A particle in a polyiamond of 38 triangles

·· ·· ·· ▲A ·· ▲B ·· ·· ·· ·· ··
·· ·· ·· ▼C ▲D ▼E ▲F ·· ·· ·· ··
·· ·· ▼G ▲H ▼I ▲J ▼K ▲L ▼M ▲N ··
▲O ▼P ▲Q ▼R ▲S ▼T ▲U ▼V ▲W ·· ··
▼X ▲Y ▼Z ▲a ▼b ▲c ▼d ▲e ▼f ▲g ▼h
·· ▼i ·· ·· ·· ▼j ▲k ▼l ·· ·· ··

These equilateral triangles of side 1 are joined along their common edges. Bound the lowest eigenvalue λ₁ of the continuum −∇² with hard walls. Which corners limit the accuracy?

Bounds are rounded outwards (lower ones down, upper ones up), and the tabulated levels μ are rounded down. Gaps come from the printed bounds.

The area is 19√3/2, so Faber–Krahn gives λ₁ ≥ 1.104. Along the three lattice directions, chord lengths ℓ are at most (6, 5, 4) in d; (5, 5, 4) in I, R, T, U and V; (6, 4, 4) in b and c. Each chord costs at least π²/ℓ², |∇ψ|² is 2/3 of the three squared derivatives' sum, and no triangle, listed or not, has a smaller Σ1/ℓ² than the first, so λ₁ ≥ (2π²/3)(1/36 + 1/25 + 1/16) ≥ 0.8571.

Crouzeix–Raviart functions are linear on each triangle and match only at edge midpoints. Their lowest level μ obeys μu = 16u − 4s, where s sums u over the other edges of an edge's two triangles. By Collatz–Wielandt, the largest s/u for any positive u on the 45 inner edges bounds μ from below:

edge | u | s | s/u ≤
AC | 8 | 29 | 3.625
BE | 18 | 37 + 28 = 65 | 3.612
CD | 29 | 8 + 37 + 59 = 104 | 3.587
DE | 37 | 18 + 29 + 59 + 28 = 134 | 3.622
DI | 59 | 29 + 37 + 68 + 82 = 216 | 3.662
EF | 28 | 18 + 37 + 45 = 100 | 3.572
FK | 45 | 28 + 77 + 59 = 164 | 3.645
GH | 38 | 68 + 69 = 137 | 3.606
HI | 68 | 59 + 38 + 69 + 82 = 248 | 3.648
HR | 69 | 38 + 68 + 62 + 84 = 252 | 3.653
IJ | 82 | 59 + 68 + 77 + 96 = 300 | 3.659
JK | 77 | 45 + 82 + 96 + 59 = 282 | 3.663
JT | 96 | 82 + 77 + 97 + 96 = 352 | 3.667
KL | 59 | 45 + 77 + 35 + 59 = 216 | 3.662
LM | 35 | 59 + 59 + 10 = 128 | 3.658
LV | 59 | 59 + 35 + 77 + 45 = 216 | 3.662
MN | 10 | 35 | 3.500
OP | 11 | 7 + 32 = 39 | 3.546
OX | 7 | 11 + 13 = 24 | 3.429
PQ | 32 | 11 + 62 + 42 = 115 | 3.594
QR | 62 | 69 + 32 + 42 + 84 = 227 | 3.662
QZ | 42 | 32 + 62 + 27 + 32 = 153 | 3.643
RS | 84 | 69 + 62 + 97 + 80 = 308 | 3.667
ST | 97 | 96 + 84 + 80 + 96 = 356 | 3.671
Sb | 80 | 84 + 97 + 48 + 64 = 293 | 3.663
TU | 96 | 96 + 97 + 77 + 82 = 352 | 3.667
UV | 77 | 59 + 96 + 82 + 45 = 282 | 3.663
Ud | 82 | 96 + 77 + 67 + 60 = 300 | 3.659
VW | 45 | 59 + 77 + 29 = 165 | 3.667
Wf | 29 | 45 + 39 + 21 = 105 | 3.621
XY | 13 | 7 + 27 + 11 = 45 | 3.462
YZ | 27 | 42 + 13 + 11 + 32 = 98 | 3.630
Yi | 11 | 13 + 27 = 40 | 3.637
Za | 32 | 42 + 27 + 48 = 117 | 3.657
ab | 48 | 80 + 32 + 64 = 176 | 3.667
bc | 64 | 80 + 48 + 67 + 40 = 235 | 3.672
cd | 67 | 82 + 64 + 40 + 60 = 246 | 3.672
cj | 40 | 64 + 67 + 15 = 146 | 3.650
de | 60 | 82 + 67 + 39 + 31 = 219 | 3.650
ef | 39 | 29 + 60 + 31 + 21 = 141 | 3.616
el | 31 | 60 + 39 + 13 = 112 | 3.613
fg | 21 | 29 + 39 + 6 = 74 | 3.524
gh | 6 | 21 | 3.500
jk | 15 | 40 + 13 = 53 | 3.534
kl | 13 | 31 + 15 = 46 | 3.539

So μ ≥ 16 − 4×235/64 = 21/16, from bc. Liu's bound 1/λ₁ ≤ 1/μ + (0.1893h)² allows for what such functions miss on triangles of side h. With h = 1 it gives λ₁ ≥ 1.253. From above, take a continuous piecewise linear ψ with these values on the lattice with h = 1/2, where dots lie on the wall:

                 ·       ·
               ·   ·   ·   ·
             ·   0   ·   2   ·
               ·   2   5   4   ·
         ·   ·   ·   8  10   7   ·   ·   ·
           ·   4  10  14  14  10   4   1   ·
     ·   ·   ·  10  17  19  17  10   ·   ·   ·
   ·   2   4   9  15  20  20  16   8   ·
 ·   1   4   7  11  16  19  17  12   6   ·   ·   ·
   ·   2   4   6   8  12  14  12   7   3   0   ·
     ·   1   ·   ·   ·   7   9   6   ·   ·   ·
       ·   ·           ·   4   3   ·
         ·               ·   ·   ·

With Σψ² = 5599 and Σψψ′ = 14982 over neighbouring pairs, λ₁ ≤ 32(16797 − 14982)/(16797 + 14982) ≤ 1.828. On finer meshes, the same two methods give:

h | edges | μ | lower | upper | gap/upper | time
1/2 | 204 | 1.5482 | 1.527 | 1.813 | 16% | 20 ms
1/4 | 864 | 1.617 | 1.611 | 1.716 | 6.1% | 30 ms
1/8 | 3552 | 1.644 | 1.642 | 1.683 | 2.4% | 90 ms
1/16 | 14400 | 1.655 | 1.654 | 1.671 | 1.0% | 1.1 s (also bounding λ₂ to λ₅)

The finest mesh also proves λ₂ ≥ ρ = 3.66. For a normalized trial state u of energy Λ < ρ and a field σ with div σ = −Λu, let η² = ∫|σ − ∇u|². Lehmann–Goerisch gives 1/λ₁ ≤ 1/Λ + ρη²/(Λ²(ρ − Λ)).

degree | triangles | η² | lower | upper Λ | gap/upper | time
2 | 152 | 0.0293 | 1.630 | 1.6833 | 3.2% | 20 ms
4 | 152 | 0.0073 | 1.653 | 1.6673 | 0.86% | 40 ms
2 | 340, graded | 0.00395 | 1.6589 | 1.6662 | 0.44% | 30 ms
4 | 528, graded | 3.5×10⁻⁵ | 1.662648 | 1.662713 | 0.0039% | 0.1 s

At a corner of angle θ, ψ grows as r to the power 180°/θ. With degree 4 and no grading, the small triangles that touch singular corners hold these shares of η²:

corner shared by | angle | exponent | share
GHPQR | 300° | 3/5 | 32.2%
CDGHI | 300° | 3/5 | 26.9%
LMNVW | 300° | 3/5 | 20.4%
abcj | 240° | 3/4 | 6.9%
ABCDE | 300° | 3/5 | 4.9%
FKLM | 240° | 3/4 | 4.4%
efgl | 240° | 3/4 | 2.3%
YZai | 240° | 3/4 | 1.0%
the other eight together | – | – | 0.7%

The rest of the mesh holds 0.3%.